Positive operators on three qubits: is (A + B)² ≥ A²?

X, Y, Z are Pauli matrices, and a string is a product of them. Show that A and B are nonnegative, and decide whether (A + B)² ≥ A², as it would be for numbers.
  (a) A = 6 − Y₁Y₂ − X₂Z₃ + 4Y₂Y₃; B = 4 − 3Z₂ − Y₁Y₂
  (b) A = 6 − 4Y₁Y₂ + 3X₂Z₃ − Y₂Y₃; B = 3 + Z₂ − 2Y₁Y₂
  (c) A = 8 − 4Y₁Y₂ − 2X₂Z₃ + 3Y₂Y₃; B = 6 + 4Z₂ + 4Y₁Y₂
  (d) A = 6 + 3Y₁Y₂ − 2X₂Z₃ − 2Y₂Y₃; B = 5 + 4Z₂ − 3Y₁Y₂

Bounds are rounded outwards (lower ones down, upper ones up).

(a) A sum Σ aP of mutually anticommuting strings squares to Σ a², so it is at least −√(Σ a²). Splitting the terms into such groups,
  −Y₁Y₂ − X₂Z₃ ≥ −√(1 + 1) = −√2
  4Y₂Y₃ ≥ −4
and A ≥ 2 − √2 ≥ 0.58. Likewise
  −3Z₂ − Y₁Y₂ ≥ −√(9 + 1) = −√10
and B ≥ 4 − √10 ≥ 0.83. If A and B commuted, that would settle it. But AB − BA = 6iY₁X₂ − 6iY₂Z₃ + 2iY₁Z₂Z₃ − 24iX₂Y₃.

Anticommuting pairs drop out of the symmetric product: AB + BA = 50 − 20Y₁Y₂ − 8X₂Z₃ − 8Y₁Y₃ + 32Y₂Y₃ − 36Z₂, and B² = 26 − 24Z₂ − 8Y₁Y₂. The question is whether M = (A + B)² − A² = AB + BA + B² = 76 + 4H is nonnegative, where H = −7Y₁Y₂ − 2X₂Z₃ − 2Y₁Y₃ + 8Y₂Y₃ − 15Z₂.

Take the state (unnormalized, with Z = 1 on ↑):
  7|↑↑↑⟩ − 3|↑↑↓⟩ + |↑↓↑⟩ + 3|↑↓↓⟩ − |↓↑↑⟩ + 6|↓↑↓⟩ − 3|↓↓↑⟩ on sites 1, 2 and 3, with ⟨Z₂⟩ = ⟨Y₁Y₂⟩ = 2/3, ⟨Y₁Y₃⟩ = −16/19, ⟨X₂Z₃⟩ = 1/3, ⟨Y₂Y₃⟩ = −14/19
This gives ⟨H⟩ = −7·(2/3) − 2·(1/3) − 2·(−16/19) + 8·(−14/19) − 15·(2/3) = −1114/57 ≤ −19.5438. Then ⟨M⟩ = 76 + 4·(−1114/57) = −124/57 ≤ −2.1754, so the inequality is false. M's least eigenvalue (uncertified) is about −2.357.

(b) Grouping the terms,
  −4Y₁Y₂ + 3X₂Z₃ ≥ −√(16 + 9) = −5
  −Y₂Y₃ ≥ −1
and A ≥ 0. Likewise
  Z₂ − 2Y₁Y₂ ≥ −√(1 + 4) = −√5
and B ≥ 3 − √5 ≥ 0.76. But AB − BA = −8iY₁X₂ − 6iY₂Z₃ − 12iY₁Z₂Z₃ − 2iX₂Y₃.

Now AB + BA = 52 − 48Y₁Y₂ + 18X₂Z₃ + 4Y₁Y₃ − 6Y₂Y₃ + 12Z₂, and B² = 14 + 6Z₂ − 12Y₁Y₂. The question is whether M = AB + BA + B² = 66 + 2H is nonnegative, where H = −30Y₁Y₂ + 9X₂Z₃ + 2Y₁Y₃ − 3Y₂Y₃ + 9Z₂.

Take the state:
  3|↑↑↑⟩ − 4|↑↑↓⟩ − 6|↑↓↑⟩ − 4|↑↓↓⟩ − 4|↓↑↑⟩ − 2|↓↑↓⟩ − 2|↓↓↑⟩ + 4|↓↓↓⟩ on sites 1, 2 and 3, with ⟨Z₂⟩ = −3/13, ⟨Y₁Y₂⟩ = ⟨Y₁Y₃⟩ = 12/13, ⟨X₂Z₃⟩ = −4/13, ⟨Y₂Y₃⟩ = 112/117
This gives ⟨H⟩ = −30·(12/13) + 9·(−4/13) + 2·(12/13) − 3·(112/117) + 9·(−3/13) = −1309/39 ≤ −33.5641. Then ⟨M⟩ = 66 + 2·(−1309/39) = −44/39 ≤ −1.1282, so the inequality is false. M's least eigenvalue is about −1.168.

(c) Grouping the terms,
  −4Y₁Y₂ − 2X₂Z₃ ≥ −√(16 + 4) = −2√5
  3Y₂Y₃ ≥ −3
and A ≥ 5 − 2√5 ≥ 0.52. Likewise
  4Z₂ + 4Y₁Y₂ ≥ −√(16 + 16) = −4√2
and B ≥ 6 − 4√2 ≥ 0.34. But AB − BA = −32iY₁X₂ + 16iY₂Z₃ − 16iY₁Z₂Z₃ + 24iX₂Y₃.

Now AB + BA = 64 + 16Y₁Y₂ − 24X₂Z₃ + 24Y₁Y₃ + 36Y₂Y₃ + 64Z₂, and B² = 68 + 48Z₂ + 48Y₁Y₂. The question is whether M = AB + BA + B² = 132 + 4H is nonnegative, where H = 16Y₁Y₂ − 6X₂Z₃ + 6Y₁Y₃ + 9Y₂Y₃ + 28Z₂.

Take the state:
  |↑↑↑⟩ + 5|↑↓↑⟩ + 3|↑↓↓⟩ − |↓↑↑⟩ − |↓↑↓⟩ + 4|↓↓↓⟩ on sites 1, 2 and 3, with ⟨Z₂⟩ = −47/53, ⟨Y₁Y₂⟩ = −16/53, ⟨Y₁Y₃⟩ = −38/53, ⟨X₂Z₃⟩ = 18/53, ⟨Y₂Y₃⟩ = 2/53
This gives ⟨H⟩ = 16·(−16/53) − 6·(18/53) + 6·(−38/53) + 9·(2/53) + 28·(−47/53) = −1890/53 ≤ −35.6603. Then ⟨M⟩ = 132 + 4·(−1890/53) = −564/53 ≤ −10.6415, so the inequality is false. M's least eigenvalue is about −11.347.

(d) Grouping the terms,
  3Y₁Y₂ − 2X₂Z₃ ≥ −√(9 + 4) = −√13
  −2Y₂Y₃ ≥ −2
and A ≥ 4 − √13 ≥ 0.39. Likewise
  4Z₂ − 3Y₁Y₂ ≥ −√(16 + 9) = −5
and B ≥ 0. But AB − BA = 24iY₁X₂ + 16iY₂Z₃ + 12iY₁Z₂Z₃ − 16iX₂Y₃.

Now AB + BA = 42 − 6Y₁Y₂ − 20X₂Z₃ + 12Y₁Y₃ − 20Y₂Y₃ + 48Z₂, and B² = 50 + 40Z₂ − 30Y₁Y₂. The question is whether M = AB + BA + B² = 92 + 4H is nonnegative, where H = −9Y₁Y₂ − 5X₂Z₃ + 3Y₁Y₃ − 5Y₂Y₃ + 22Z₂.

Take the state:
  |↑↑↑⟩ + 7|↑↓↑⟩ − 4|↑↓↓⟩ + |↓↑↑⟩ − |↓↑↓⟩ + 6|↓↓↓⟩ on sites 1, 2 and 3, with ⟨Z₂⟩ = −49/52, ⟨Y₁Y₂⟩ = 11/52, ⟨Y₁Y₃⟩ = −41/52, ⟨X₂Z₃⟩ = 1/4, ⟨Y₂Y₃⟩ = −1/26
This gives ⟨H⟩ = −9·(11/52) − 5·(1/4) + 3·(−41/52) − 5·(−1/26) + 22·(−49/52) = −1355/52 ≤ −26.0576. Then ⟨M⟩ = 92 + 4·(−1355/52) = −159/13 ≤ −12.2307, so the inequality is false. M's least eigenvalue is about −12.610.